Stretching zero-point energy of 2-azetidinone

Consider the 5 bonds to hydrogen of 2-azetidinone (SMILES O=C1CCN1), leaving out all other motion: 1 is N–H (1.016 Å, a = 2.14 Å⁻¹); 2 and 3 are C–H (1.100 Å, a = 1.93 Å⁻¹); 4 and 5 are C–H (1.103 Å, a = 1.97 Å⁻¹). With Δrᵢ a bond's extension and aᵢ its Morse parameter, let xᵢ = aᵢΔrᵢ ∈ ℝ, pᵢ = −i∂/∂xᵢ and yᵢ = 1 − exp(−xᵢ). Wilson's kinetic matrix and B3LYP/def2-SVP force constants, rounded and without couplings under 0.4%, give symmetric matrices g and f. In cm⁻¹, H = p·gp + y·fy, with

p·gp = 82.1p₁² + 67.5(p₂² + p₃²) + 70.4(p₄² + p₅²) − 3.5p₂p₃ − 3.6p₄p₅,
y·fy = 39700y₁² + 36300(y₂² + y₃²) + 33500(y₄² + y₅²) + 340y₂y₃ + 730y₄y₅.

Bound its lowest eigenvalue E. All claims are about this model, not about experiment.

Bounds, including any figure marked "at least", are rounded outwards (lower ones down, upper ones up); within lower bounds, ε and d·η/2 are rounded up, and the bonds' energies down. The percentages below come from the printed numbers.

Uncoupled, each bond would be a Morse oscillator with energy √(gᵢᵢfᵢᵢ) − gᵢᵢ/4, in all 1784.8475 + 2·1548.4524 + 2·1518.1083 = 7917.9689. Since |2gᵢⱼpᵢpⱼ| ≤ ε(gᵢᵢpᵢ² + gⱼⱼpⱼ²) for ε = |gᵢⱼ|/√(gᵢᵢgⱼⱼ), and likewise for f, paying for the cross terms leaves the shares (1, 0.974, 0.974, 0.974, 0.974) of the gᵢᵢ and (1, 0.995, 0.995, 0.989, 0.989) of the fᵢᵢ. So E ≥ 1784.84 + 2·1524.54 + 2·1490.11 = 7814.14, and with one quantum in bond 4 the next level is at least 10691.5.

Completing a square with any vector field F(x) gives p·gp ≥ div F − F·g⁻¹F. Take F = N(y − η) for a matrix N with diagonal d, so that div F = Σdᵢ(1 − yᵢ), and put η = f⁻¹d/2. What remains is a quadratic form, and

E ≥ tr N − d·η/2 whenever f − Nᵀg⁻¹N ⪰ 0.

For N = diag(1805.3, 1548.5, 1548.5, 1524.1, 1524.1) that matrix has the pivots 3.19, 752, 1.53, 483, 7.50, and E ≥ 7950.5 − 87.70. The choice N = √(gf) makes the matrix vanish. Its trace is half the sum of the harmonic frequencies 3048.4, 3093.4, 3097.0, 3163.5, 3610.7, which before their rounding is at least 8006.5667. It has d = (1805.37, 1565.14, 1565.14, 1535.45, 1535.45) and η = (0.0227, 0.0215, 0.0215, 0.0227, 0.0227), whose unrounded values give d·η/2 ≤ 88.9189. A rounded version that passes the test exactly is N = [1805.37, 0, 0, 0, 0; 0, 1565.14, −16.63, 0, 0; 0, −16.63, 1565.14, 0, 0; 0, 0, 0, 1535.45, −11.27; 0, 0, 0, −11.27, 1535.45], which gives 7917.631.

From above, take the product of exp(−bᵢ(1 − mᵢ)xᵢ + bᵢyᵢ), with b = (21.99, 23.19, 23.19, 21.81, 21.81) and means ⟨y⟩ = m = (0.0227, 0.0215, 0.0215, 0.0227, 0.0227). Its energy is 3914.439 (kinetic) + 3914.993 (variances) + 89.074 (m·fm). Ritz's method multiplies it by polynomials in y. Each distance below is to the best opposite bound, 7917.654515 or 7917.654516, relative to the anharmonic correction 88.9189.

method | bound | distance | time
N diagonal | ≥ 7862.80 | 62% | 30 ms
N on bonds that meet (9 entries) | ≥ 7917.6478 | 0.0076% | 30 ms
N full (25 entries) | ≥ 7917.6478 | 0.0076% | 7 ms
degree 0 (1 function) | ≤ 7918.51 | 0.96% | 30 ms
degree 2 (21 functions) | ≤ 7917.668 | 0.015% | 30 ms
degree 4 (126 functions) | ≤ 7917.654529 | 1.6×10⁻⁵% | 50 ms
degree 6 (462 functions) | ≤ 7917.654516 | 1.1×10⁻⁶% | 50 ms

Temple's inequality, with the variance 0.0009862 at degree 6 and the next level's bound 10691.5, gives E ≥ 7917.654515. That beats the full N. So 7917.654515 ≤ E ≤ 7917.654516 for 2-azetidinone, and the uncoupled value is too high by at least 0.31.

Forcing some entries of N to zero, and maximizing its trace again, shows what the 5 kinds of pair with the largest |NᵢⱼNⱼᵢ| are worth; the loss is the fall in the lower bound. Couplings are relative to the geometric mean of the diagonal, and the correlation of the y's is the Ritz state's.

pairs | bonds | in g | in f | correlation | loss
(2,3) | C–H, C–H | −0.026 | 0.005 | −0.015 | 33
(4,5) | C–H, C–H | −0.026 | 0.011 | −0.018 | 22
(1,2) (1,3) | N–H, C–H | 0 | 0 | 0.000 | <0.3
(1,4) (1,5) | N–H, C–H | 0 | 0 | 0.000 | <0.3
(2,4) (3,5) | C–H, C–H | 0 | 0 | −1×10⁻¹¹ | <0.3

For other masses, recalculate the full N, and the Ritz value at degree 6 with b and m adapted to the new g. A deuteron on bond 1 makes g₁₁ = 43.83 and 7440.9528 ≤ E ≤ 7440.9595. A deuteron on bond 2 makes g₂₂ = 36.37 and 7508.9123 ≤ E ≤ 7508.9195. A deuteron on bond 4 makes g₄₄ = 37.97 and 7517.6062 ≤ E ≤ 7517.6134. In this model deuterium therefore prefers bond 1 (N–H), by at least 67 cm⁻¹.

Gaps and ratios use the printed bounds unless stated. Intermediate decimals and uncertified values are each rounded from full precision. The final lower bound is from Temple's inequality. The rounded N that is printed proves less.